The occupation of 6σg in quintet FeH₂ from density matrices under an energy cap

FeH₂ is linear, in the order H–Fe–H along z. It has Fe–H = 1.66 Å. Ĥ is the Coulomb Hamiltonian of 10 electrons (18 more are frozen) in 8 orbitals: 1δg³ 4σg² 3σu² 1πg² 5σg¹ of Hartree–Fock (ROHF) in def2-TZVP, and the virtual combination with the largest summed exchange integrals with them. Its rounded integrals define a finite-basis problem, not the continuum one. Energies are in mEh, with totals counted from E(ROHF) = −1263.555 Eh. The spin-averaged Fock levels are 1δg −562/−161, 4σg −467 (59% on H), 3σu −379 (100% on H), 1πg −186 (100% on Fe), 5σg −183 (99% on Fe) and 6σg 2393. Percentages are uncertified weights of orbitals on sets of like atoms and, below, of vectors in excitations i → a of the ROHF determinant (only the largest are listed).

ψ is the lowest of 40 ⁵Ag states (in D₂h), and A is the occupation of 6σg, the number of electrons in that orbital. Operators are projected on these states. Enclose ⟨A⟩ in ψ by semidefinite programs over the 256 elements of the spin-averaged one- and two-electron density matrices, given the electron number N, the spin S and an upper bound U on the energy. Only the mean of S² is imposed, which is weaker than working in the state of largest S_z. Bounds are rounded outwards. Widths are taken from the printed bounds; other table entries, intermediate steps and diagnostics use unrounded values.

The one-electron matrix of A has the rounded eigenvalues 0 (×7), 1. Filling the unrounded ones from either end with 7 up spins and 3 down spins gives A₋ = 0 ≤ A ≤ A₊ = 2. Every state has ⟨O†O⟩ ≥ 0 for O ~ aa (D), a†a† (Q) and a†a (G), and ⟨O†O + OO†⟩ ≥ 0 for aaa (T1) and a†aa (T2). For O ~ a†a that keep its spin and spatial symmetry, the eigenstate ψ also obeys 6 Brillouin equations ⟨[Ĥ, O]⟩ = 0 (B) and, being the lowest, stability, ⟨[O†, [Ĥ, O]]⟩ ≥ 0 (St). So ⟨A⟩ lies between the extremes of A over all density matrices that pass these tests and have ⟨Ĥ⟩ ≤ U; no gap is needed. With U = −1.62, from full CI, verified dual solutions give these intervals, whose widths are in units of 0.000639, the distance from ROHF's 0 to the uncertified true 0.000639:
conditions | largest block | seconds | energy ≥ | ⟨A⟩ | width
D and occupations ≤ 2 | 14 | 0.11 | −3836 | [A₋, A₊] | 3100
DQ | 14 | 0.15 | −299 | [A₋, 0.31] | 490
DQG | 20 | 0.28 | −27 | [A₋, 0.023] | 36
DQG + B | 20 | 0.31 | −27 | [A₋, 0.023] | 36
DQG + T1 + T2 | 118 | 3.4 | −12 | [A₋, 0.012] | 19
DQG + T1 + T2 + B | 118 | 4.1 | −12 | [A₋, 0.011] | 17

B removes under 3% of the DQG width. It cannot raise the energy bound, since the relaxed set is closed under orbital rotations. T1 and T2 take the distance from that bound to U from 25.38 to 10.38, for which a square-root law predicts a width of 0.023×√(10.38/25.38) ≈ 0.015; it is 0.012. Keeping occupations between 0 and 2, DQG + B gives [A₋, 0.035] without D, [A₋, 0.047] without Q and [A₋, 0.31] without G.

On states of this N and S, with the squares O†O sorted by O's spin, the DQG certificate reads, with rounded multipliers, 0.023 − A ⪰ 0.000646(U − Ĥ) + squares, whose mean in ψ includes 91% from singlet G. DQG's extreme one-electron density matrices (uncertified) differ most in:
element | at the minimum | in ψ | at the maximum
5σg | 1.168 | 1.000 | 1.266
1πg (one orbital) | 1.195 | 1.000 | 1.145
4σg–5σg | −0.021 | 0.017 | 0.028
5σg–6σg | 0.000 | 0.001 | 0.044
The minimum has |⟨[Ĥ, O]⟩| = 72 for the rotation of 5σg into 6σg, and a violated doublet T2 condition, led by a†(1πg) a(1δg) a(1δg). The maximum has |⟨[Ĥ, O]⟩| = 140 for the rotation of 5σg into 6σg, and a violated doublet T2 condition, led by a†(1πg) a(1δg) a(1δg).

Looser caps give these intervals, beside the extremes over genuine states under the same cap:
cap U | all ⁵Ag states (uncertified) | DQG | DQG + B | DQG + B + St
none | – | [A₋, A₊] | [A₋, A₊] | [A₋, 1.81]
0 (ROHF) | [0.0000, 0.0026] | [A₋, 0.024] | [A₋, 0.024] | [A₋, 0.024]
−1.6 (CISD) | [0.00050, 0.00080] | [A₋, 0.023] | [A₋, 0.023] | [A₋, 0.023]
−1.62 (full CI) | [0.000594, 0.000687] | [A₋, 0.023] | [A₋, 0.023] | [A₋, 0.023]